Delsarte–Yudin bounds for 38 particles on the sphere S⁶ with the double-Gaussian potential exp(−1.5r²) − 0.5 exp(−4.5r²)

N = 38 classical particles lie on the unit sphere in ℝ⁷, and r is the chord between two. The energy E sums exp(−1.5r²) − 0.5 exp(−4.5r²) over all 703 pairs, and E₀ is its minimum. Particles may coincide.

Bounds are rounded outwards (lower ones down, upper ones up). Gaps and the slack on the trial come from the printed bounds, and shares of the slack are rounded so that they add up.

Write exp(−1.5r²) − 0.5 exp(−4.5r²) as f(t), with t = x·y = 1 − r²/2. The zonal polynomials of S⁶ are P₁ = t, P₂ = (7t² − 1)/6, P₃ = (3t³ − t)/2, P₄ = (33t⁴ − 18t² + 1)/16, P₅ = (143t⁵ − 110t³ + 15t)/48, … By the addition theorem, each structure factor S_k = 1 + (1/19) Σ_pairs P_k(t) is a sum of squares. For h = Σ c_k P_k,
E = 722 c₀ − 19 h(1) + Σ_pairs (f − h) + 19 Σ_(k≥1) c_k S_k,
so E₀ ≥ 722 c₀ − 19 h(1) if h ≤ f and c₁, c₂, … ≥ 0. Numerically f = 0.0874 + 0.223 P₁ + 0.242 P₂ + 0.138 P₃ + 0.0209 P₄ − 0.0435 P₅ − 0.0578 P₆ − 0.0471 P₇ + … The negative P₅ term rules out h = f.

Linear programs find h, and interval arithmetic proves h ≤ f. The dual optimum (uncertified) gives a particle w partners at each contact point t, and its first negative S_k shows the least degree worth trying next.
degree | t (w) with w ≥ 0.01 | f(t) | lower bound | next S_k ≤ −0.002 (k ≤ 14) | seconds
1 | −0.027 (37) | 0.046 | 32.2 | S₂ = −5.1 | 0.03
2 | −1 (4.1), 0.095 (32.9) | 0.002, 0.066 | 41.47 | S₃ = −4.7 | 0.04
3 | −0.712 (6.1), 0.072 (29.7), 1 (1.2) | 0.006, 0.062, 0.5 | 46.813 | – | 0.03

The best of 300 descents puts the particles on 25 sites, to within r = 0.02: 13 sites holding 2 and 12 sites holding 1. Between sites t runs from −0.772 to 0.37. Its S_k start 0.0016, 0.011, 0.10, 2.1, 2.7, 1.3, 1.3. Its verified energy gives 46.813 ≤ E₀ ≤ 47.753. Random positions average 61.42, so the correlation energy (the amount that the upper bound saves) is 13.67. Relative to the correlation energy, the gap is 114% at degree 1, 46% at 2 and 6.9% at 3.

A short certificate is exactly
h = 0.07799 + 0.1864 P₁ + 0.1709 P₂ + 0.0647 P₃,
with h ≤ f proved on 12 subintervals. It has h(1) = 0.49999 against f(1) = 0.5, so E₀ ≥ 46.808. Its slack on the trial is 0.945. From unrounded values, the S_k supply 17.7% of that, including S₂ (3.6%) and S₃ (13.5%). The table shares out the rest, assigning the trial's pairs to the nearest local minimum of f − h.
t | P₁, P₂, P₃ | f | h | pairs | share of slack
−0.711 | −0.711, 0.423, −0.184 | 0.00590 | 0.00589 | 167 | 10.8%
0.072 | 0.072, −0.161, −0.035 | 0.06167 | 0.06167 | 523 | 71.5%
1 | 1, 1, 1 | 0.50000 | 0.49999 | 13 | under 0.1%

The same h gives E₀ ≥ 0.038995N² − 0.249995N for every N.
N | lower | trial's sites × occupancy | upper
36 | 41.53 | 7×2 + 22×1 | 42.67
37 | 44.13 | 8×2 + 21×1 | 45.35
38 | 46.808 | 13×2 + 12×1 | 47.753
39 | 49.56 | 7×2 + 25×1 | 51.08
40 | 52.39 | 6×2 + 28×1 | 54.18

Must particles come close? If all pairs have r ≥ r₀, h ≤ f is only needed there, and degree 14 gives E ≥ 47.062 for r₀ = 0.1, E ≥ 47.647 for r₀ = 0.2 and E ≥ 48.194 for r₀ = 0.3. The last exceeds the upper bound, so every ground state has a pair with r < 0.3.